The best order of 5 unequal ions in a quartic well

5 classical particles move on the x axis: 1 of kind A (charge q = 1, trap energy 0.25x⁴), 2 of kind B (charge q = 3, trap energy 0.75x⁴) and 2 of kind C (charge q = 9, trap energy 2.25x⁴). A pair at distance r adds qq′/r. Find the order in the ground state, and enclose its energy E₀.

Bounds, including the cost of other orders, are rounded outwards (lower ones down, upper ones up), and the closest rival's energy down and its slack up. Percentages come from the printed bounds.

In a fixed order each pair energy is convex in x′ − x, so it lies above its tangent at trial positions, a constant force qq′/r². The particles then decouple. With G the net force on one from the others, minimizing qx⁴/4 − Gx gives E ≥ E_trial − Σ [qx⁴/4 − Gx + ¾(G⁴/q)^(1/3)] for that whole order. Take ACBBC at −2.33, −1.42, −0.29, 0.5, 1.62. For each later particle, a row gives the distance, the pair energy and the force on that particle.
A₁ | 0.91, 9.89011, 10.868 | 2.04, 1.47059, 0.721 | 2.83, 1.06007, 0.375 | 3.95, 2.27848, 0.577
C₂ | 1.13, 23.89381, 21.145 | 1.92, 14.0625, 7.324 | 3.04, 26.64474, 8.765
B₃ | 0.79, 11.39241, 14.421 | 1.91, 14.13613, 7.401
B₄ | 1.12, 24.10714, 21.524
particle | G | qx³ | slack
A₁ | −12.541 | −12.649 | 0.00036
C₂ | −26.366 | −25.77 | 0.0033
B₃ | 0.044 | −0.073 | 0.026
B₄ | 0.596 | 0.375 | 0.0097
C₅ | 38.267 | 38.264 | 7.4×10⁻⁸
The rows' pair energies sum to 14.69925 + 64.60105 + 25.52854 + 24.10714, and the trap adds 32.06544. The minimum for ACBBC is therefore in [160.962, 161.002].

trial for ACBBC | lower | upper | gap/E₀
equal spacing 1 from −2.4, matched to the equilibrium | 122 | 163 | 25%
equilibrium rounded to 0.1 | 159.1 | 161.1 | 1.2%
equilibrium rounded to 0.01 | 160.962 | 161.002 | 0.025%
equilibrium rounded to 0.001 | 160.999756 | 160.999793 | 2.3×10⁻⁵%

The closest rival, CABBC, taken at −1.635, −0.783, −0.225, 0.538, 1.635, has the unbalanced forces 0.064, −0.015, −0.014, −0.007, 0.019, so it can't go below its energy less its slack, 161.518 − 0.001 = 161.517. Certifying all 16 orders (up to reflection) at their equilibria, in interval arithmetic, took 0.03 s.
rank | order | spacings | E, at least
1 | ACBBC | 0.91, 1.14, 0.79, 1.12 | 160.999788
2 | CABBC | 0.85, 0.56, 0.76, 1.10 | 161.518
3 | CBABC | 1.09, 0.55, 0.55, 1.09 | 161.647
4 | ACBCB | 0.92, 1.19, 1.22, 1.08 | 162.20
5 | BCABC | 1.06, 0.92, 0.60, 1.13 | 162.33
6 | BCBAC | 1.07, 1.18, 0.59, 0.88 | 162.44
7 | ABCBC | 0.56, 1.05, 1.22, 1.17 | 163.42
8 | BCACB | 1.08, 1.00, 1.00, 1.08 | 163.65
9 | BACBC | 0.53, 0.82, 1.22, 1.16 | 163.78
10 | BBCAC | 0.71, 1.09, 0.98, 0.94 | 165.07
11 | ABCCB | 0.57, 1.07, 1.73, 1.09 | 165.39
12 | ACCBB | 0.92, 1.67, 1.11, 0.72 | 165.45
13 | BACCB | 0.53, 0.84, 1.72, 1.09 | 165.72
14 | ABBCC | 0.55, 0.70, 1.13, 1.62 | 166.17
15 | BBACC | 0.70, 0.54, 0.88, 1.61 | 166.34
16 | BABCC | 0.50, 0.50, 1.12, 1.62 | 166.79
The first equilibrium's energy is at most 160.999789. So 160.999788 ≤ E₀ ≤ 160.999789, and the ground state is ACBBC. Any inequivalent order costs at least 0.51 more, about 0.32% of E₀.